An infinite GaS-type layer of GaO, with a cell of 5.7 bohr and model ions

The sheet has two axes of 5.7 bohr at 120°, and each cell holds Ga at ±(0, 0, 1.9) and O at (1/3, 2/3, 3.65), (1/3, 2/3, −3.65), given as two fractions of those axes and a height z in bohr. The atoms are clamped model ions, with Z = 3, r_c = 1 for Ga, and Z = 6, r_c = 0.55 for O. They repel as point charges, and attract an electron by −Z[erf(2r/r_c + 2) + erf(2r/r_c − 2)]/2r. Electrons, N = 18 per cell, move in all of three-dimensional space with kinetic energy p²/2 and repulsion 1/r (atomic units). Bound the ground-state energy per cell, e, in the limit of large periodic supercells.

Bounds are rounded outwards (lower ones down, upper ones up). Gaps and percentages come from the printed numbers.

From below. Replace the repulsion by erf(r/s)/r with s = 1.2, which is smaller and has a positive Fourier transform. Its energy then lies above its tangent at any reference charge (Onsager). Neutralize each ion by Gaussian clouds ∝ exp(−r²/w²), with the charges Ga 1.6 (w = 2.1) + 1.4 (w = 2.6); O 3.4 (w = 1.2) + 2.6 (w = 1.3). The electrons become independent, and a cloud of charge q adds q erf(r/√(w² + s²))/r to its ion's potential, which makes it short-ranged:

r | 0.4 | 0.7 | 1 | 2 | 3
Ga | 0.95 | 0.42 | −0.26 | −0.42 | −0.11
O | 0.55 | −3.0 | −2.4 | −0.31 | −0.028

The constants per cell are −N/(s√π) = −8.463 for the electrons' self-energy, −21.979 for the clouds', and 2.680 from the leftover repulsions Σqq′ erfc(d/√(w² + w′² + s²))/d between sites at distance d. They come from these pairs, at unrounded d:

pair | d | number per cell | energy
Ga–O | 3.727 | 6 | 2.049
Ga–Ga | 3.800 | 1 | 0.301
Ga–Ga | 5.700 | 6 | 0.218
O–O | 5.700 | 6 | 0.006
Ga–O | 6.452 | 6 | 0.034
others | – | – | 0.072

Neumann walls can only lower the levels, so cut space at a centred slab of thickness 15. Outside it the potential exceeds −0.0046, so nothing there lies below the Fermi level, −0.0677. Each screened ion's potential is negative from the walls on, so adding its mirror images lowers the potential inside and makes it periodic. Those bands are certified with 3897 cosine and plane waves, where a Schur complement for the others costs 0.0071, and on 81 k-points, where concavity in k costs 0.060. With both allowances they sum to at least −7.214, and the occupied ones, with all but the farthest waves' part of that complement, are:

band | parity | near k = 0 | sampled range | electrons | energy
1 | even in z | −1.058 | −1.058 to −1.037 | 2 | −2.089
2 | odd in z | −1.057 | −1.057 to −1.037 | 2 | −2.087
3 | even in z | −0.391 | −0.391 to −0.333 | 2 | −0.720
4 | odd in z | −0.242 | −0.326 to −0.241 | 2 | −0.584
5 | even in z | −0.114 | −0.277 to −0.114 | 2 | −0.463
6 | odd in z | −0.111 | −0.259 to −0.111 | 2 | −0.384
7 | even in z | −0.114 | −0.216 to −0.114 | 2 | −0.349
8 | odd in z | −0.111 | −0.172 to −0.111 | 2 | −0.307
9 | even in z | −0.109 | −0.109 to −0.068 | 2 | −0.169
The energies total −7.152. Concavity, the farthest waves and rounding take off another 0.062.

From above. Take Bloch orbitals that vanish on the walls (3746 waves, periodic parts frozen around each of 25 k-points). Confining the electric field to the slab can only raise its energy (Thomson), which bounds the electrostatics by an Ewald sum over mirror images, whose cores only repel. The freezing damps exchange at separation r by no more than a factor 1 − (r/13)², and what lies beyond is negative and dropped.

trial state | kinetic | ions and Hartree ≤ | exchange ≤ | e ≤ | time
unpolarized | 12.750 | −34.689 | −6.290 | −28.22 | 61 s

The lower bound depends on the clouds as follows, each with its own s. The sums list the three constants in the order above, and gaps are relative to the trial state's exchange energy.

clouds | s | constants + bands | e ≥ | gap to −28.22, over 6.290 | time
points (w = 0) | 1.9 | −5.345 − 26.725 + 0.172 − 7.356 | −39.26 | 176% | 24 s
Ga 3 (w = 2.3); O 6 (w = 1.3) | 1.2 | −8.463 − 21.432 + 2.578 − 7.663 | −34.98 | 107% | 23 s
Ga 1.6 (w = 2.1) + 1.4 (w = 2.6); O 3.4 (w = 1.2) + 2.6 (w = 1.3) | 1.2 | −8.463 − 21.979 + 2.680 − 7.214 | −34.98 | 107% | 23 s

At fixed clouds, s trades two losses, measured here in the best trial state: the dropped repulsion erfc(r/s)/r, mirror images included, and the energy of the density's fluctuations about its mean.

s | dropped repulsion | fluctuations | constants + bands | e ≥
0.54 | 0.531 | 13.0 | −18.806 − 25.136 + 2.004 − 2.222 | −44.16
0.84 | 1.30 | 6.74 | −12.090 − 23.838 + 2.241 − 3.591 | −37.28
1.2 | 2.65 | 3.72 | −8.463 − 21.979 + 2.680 − 7.214 | −34.98
1.5 | 4.05 | 2.49 | −6.770 − 20.380 + 3.193 − 11.531 | −35.49
1.8 | 5.64 | 1.77 | −5.642 − 18.845 + 3.856 − 16.234 | −36.87

The walls can also be moved in. The spreads are the electrons' uncertified rms z.

slab | potential outside ≥ | e ≥ (Neumann) | spread | e ≤ (Dirichlet) | spread
12 | −0.17 | −35.39 | some at the floor | −27.84 | 3.30
13 | −0.053 | −35.07 | 3.44 | −28.09 | 3.34
15 | −0.0046 | −34.98 | 3.42 | −28.22 | 3.39

So −34.98 ≤ e ≤ −28.22, a gap of 0.376 per electron. Per cell it is 107% of the trial exchange energy and 24% of the upper bound's size. Narrowing the slab to 12 costs 0.41 below and 0.38 above, and there the proved floor outside, which is not sharp, limits the Fermi level. At s = 1.2 the two losses make up 39.2% and 55.0% of the gap, and the band sum's allowances 1.0%, which leaves 4.8% for the rest.